The spinless Salpeter equation for two quarks of mass 0.5 GeV in a Coulomb-plus-square-root potential

In the continuum in three dimensions (ħ = c = 1, r in GeV⁻¹), H = 2√(p² + 0.25) + V(r), with V = −0.2/r + 0.7√r. Bound the lowest level E for ℓ = 0, 1 and 2. Gaps are relative to the kinetic energy, without the rest mass.

Bounds are rounded outwards (lower ones down, upper ones up). Gaps and other percentages come from the printed numbers.

Two local substitutes for the root give lower bounds. One is Herbst's inequality, which in the sector ℓ is |p| ≥ C/r with C = 2Γ(ℓ/2 + 1)²/Γ(ℓ/2 + ½)². It's applied after √(p² + 0.25) ≥ s|p| + 0.5√(1 − s²) for any s in [0, 1]. The other uses that the square root is operator monotone: for any φ(r), 0.25 + p² ≥ M = 0.25 + φ′ + (2ℓ + 2)φ/r − φ², so H ≥ V + 2√M if M ≥ 0. From above, the root lies below each tangent (0.25 + p² + μ²)/(2μ), which gives a Schrödinger operator, and Ritz's method can take it exactly in momentum space. All bounds are proved in interval arithmetic. Brackets show the gap to the best bound on the other side.

For ℓ = 0, where the kinetic energy is about 0.406 (uncertified):
- With C = 2/π and s = 0.66, V + 1.32C/r ≥ 1.2842, with its minimum at r ≈ 1.5, and the mass adds about 0.7513, so E ≥ 2.035 (92%).
- φ = 0.5/r gives M = 0.25/r² + 0.25 and E ≥ 1.901 (125%), tightest at r ≈ 1.2.
- φ = 0.125/r + 0.5r/√(4 + r²) gives M = 0.109375/r² + 0.25 + 1.375/√(4 + r²) − 0.25r²/(4 + r²) − 0.5r²/(4 + r²)^(3/2) and E ≥ 2.367 (11%), tightest at r ≈ 0.73 and 2.6.
- φ = 0.14/r + 0.41r/√(4 + r²) + 0.044r e^(−0.1r) gives M = 0.1204/r² + 0.25 + 0.11968e^(−0.1r) − 0.0044r e^(−0.1r) − 0.001936r²e^(−0.2r) + 1.1152/√(4 + r²) − 0.03608r²e^(−0.1r)/√(4 + r²) − 0.1681r²/(4 + r²) − 0.41r²/(4 + r²)^(3/2) and E ≥ 2.378 (8.0%), tightest at r ≈ 0.79 and 3.2.
- The best φ solves a Klein–Gordon problem: a validated node count shows 0.25 + p² ≥ max(2.399 − V, 0)²/4, so E ≥ 2.399 (2.8%).
- The nonrelativistic tangent μ = 0.5 adds 1 to the level of p²/0.5 + V, at most 1.5047, so E ≤ 2.505 (26%).
- The tangent μ = 0.7 adds about 1.0571 to the level of p²/0.7 + V, at most 1.3897, so E ≤ 2.447 (12%).
- The radial function e^(−0.55r) has ⟨V⟩ ≈ 0.9990 and ⟨p²⟩ = 0.3025, so Jensen's inequality would put its kinetic term below 1.4867. Its momentum density, ∝ p²/(p² + 0.3025)⁴, gives about 1.4176, so E ≤ 2.417 (4.4%).
- Polynomials of 4, 6 and 8 terms times e^(−1.2r) give E ≤ 2.41173, 2.41051 and 2.41049 (1.6 s).
So 2.399 ≤ E ≤ 2.41049, a gap of 2.8%. The last Ritz step gained 0.17% of that.

For ℓ = 1, where the kinetic energy is about 0.471 (uncertified):
- With C = π/2 and s = 0.7, V + 1.4C/r ≥ 1.8769, with its minimum at r ≈ 3.2, and the mass adds about 0.7141, so E ≥ 2.591 (52%).
- φ = 1.5/r gives M = 2.25/r² + 0.25 and E ≥ 2.559 (59%), tightest at r ≈ 3.1.
- φ = 0.04/r + 0.26r e^(−0.2r) gives M = 0.1184/r² + 0.25 + 1.2792e^(−0.2r) − 0.052r e^(−0.2r) − 0.0676r²e^(−0.4r) and E ≥ 2.787 (10%), tightest at r ≈ 0.68 and 4.5.
- φ = 0.18/r + 0.15r e^(−0.2r) + 19.64r/(400 + r²) gives M = 0.5076/r² + 0.25 + 0.696e^(−0.2r) − 0.03r e^(−0.2r) − 0.0225r²e^(−0.4r) + 91.1296/(400 + r²) − 5.892r²e^(−0.2r)/(400 + r²) − 425.0096r²/(400 + r²)² and E ≥ 2.8260 (2.0%), tightest at r ≈ 2.4 and 5.4.
- The best φ gives E ≥ 2.8309 (1.0%).
- The nonrelativistic tangent μ = 0.5 adds 1 to the level of p²/0.5 + V, at most 1.94252, so E ≤ 2.9426 (24%).
- The tangent μ = 0.73 adds about 1.07247 to the level of p²/0.73 + V, at most 1.79035, so E ≤ 2.8629 (6.8%).
- The radial function r e^(−0.58r) has ⟨V⟩ ≈ 1.35947 and ⟨p²⟩ = 0.3364, so Jensen's inequality would put its kinetic term below 1.53154. Its momentum density, ∝ p⁴/(p² + 0.3364)⁶, gives about 1.48347, so E ≤ 2.8430 (2.6%).
- Polynomials of 4, 6 and 8 terms times r e^(−0.8r) give E ≤ 2.835660, 2.835654 and 2.835653 (1.8 s).
So 2.8309 ≤ E ≤ 2.835653, a gap of 1.0%. The last Ritz step gained under 0.1% of that.

For ℓ = 2, where the kinetic energy is about 0.534 (uncertified):
- With C = 8/π and s = 0.74, V + 1.48C/r ≥ 2.2768, with its minimum at r ≈ 4.7, and the mass adds about 0.6726, so E ≥ 2.949 (35%).
- φ = 2.5/r gives M = 6.25/r² + 0.25 and E ≥ 2.934 (38%), tightest at r ≈ 4.6.
- φ = 0.21/r + 0.1615r e^(−0.1r) gives M = 1.0059/r² + 0.25 + 1.06267e^(−0.1r) − 0.01615r e^(−0.1r) − 0.02608225r²e^(−0.2r) and E ≥ 3.1299 (1.6%), tightest at r ≈ 2.9 and 6.6.
- φ = 0.2/r + 0.081r e^(−0.1r) + 0.5r/(5 + r) gives M = 0.96/r² + 0.25 + 0.5346e^(−0.1r) − 0.0081r e^(−0.1r) − 0.006561r²e^(−0.2r) + 3.3/(5 + r) − 0.081r²e^(−0.1r)/(5 + r) − 0.5r/(5 + r)² − 0.25r²/(5 + r)² and E ≥ 3.1334 (0.97%), tightest at r ≈ 3.5 and 7.1.
- The best φ gives E ≥ 3.1355 (0.57%).
- The nonrelativistic tangent μ = 0.5 adds 1 to the level of p²/0.5 + V, at most 2.26328, so E ≤ 3.2633 (24%).
- The tangent μ = 0.76 adds about 1.08895 to the level of p²/0.76 + V, at most 2.07307, so E ≤ 3.1621 (5.0%).
- The radial function r² e^(−0.61r) has ⟨V⟩ ≈ 1.60643 and ⟨p²⟩ = 0.3721, so Jensen's inequality would put its kinetic term below 1.57747. Its momentum density, ∝ p⁶/(p² + 0.3721)⁸, gives about 1.53864, so E ≤ 3.1451 (1.8%).
- Polynomials of 4, 6 and 8 terms times r² e^(−r) give E ≤ 3.138596, 3.138556 and 3.138556 (1.7 s).
So 3.1355 ≤ E ≤ 3.138556, a gap of 0.57%. The last Ritz step gained under 0.1% of that.

The step from ℓ = 0 to ℓ = 1 is therefore between 0.420 and 0.437 GeV.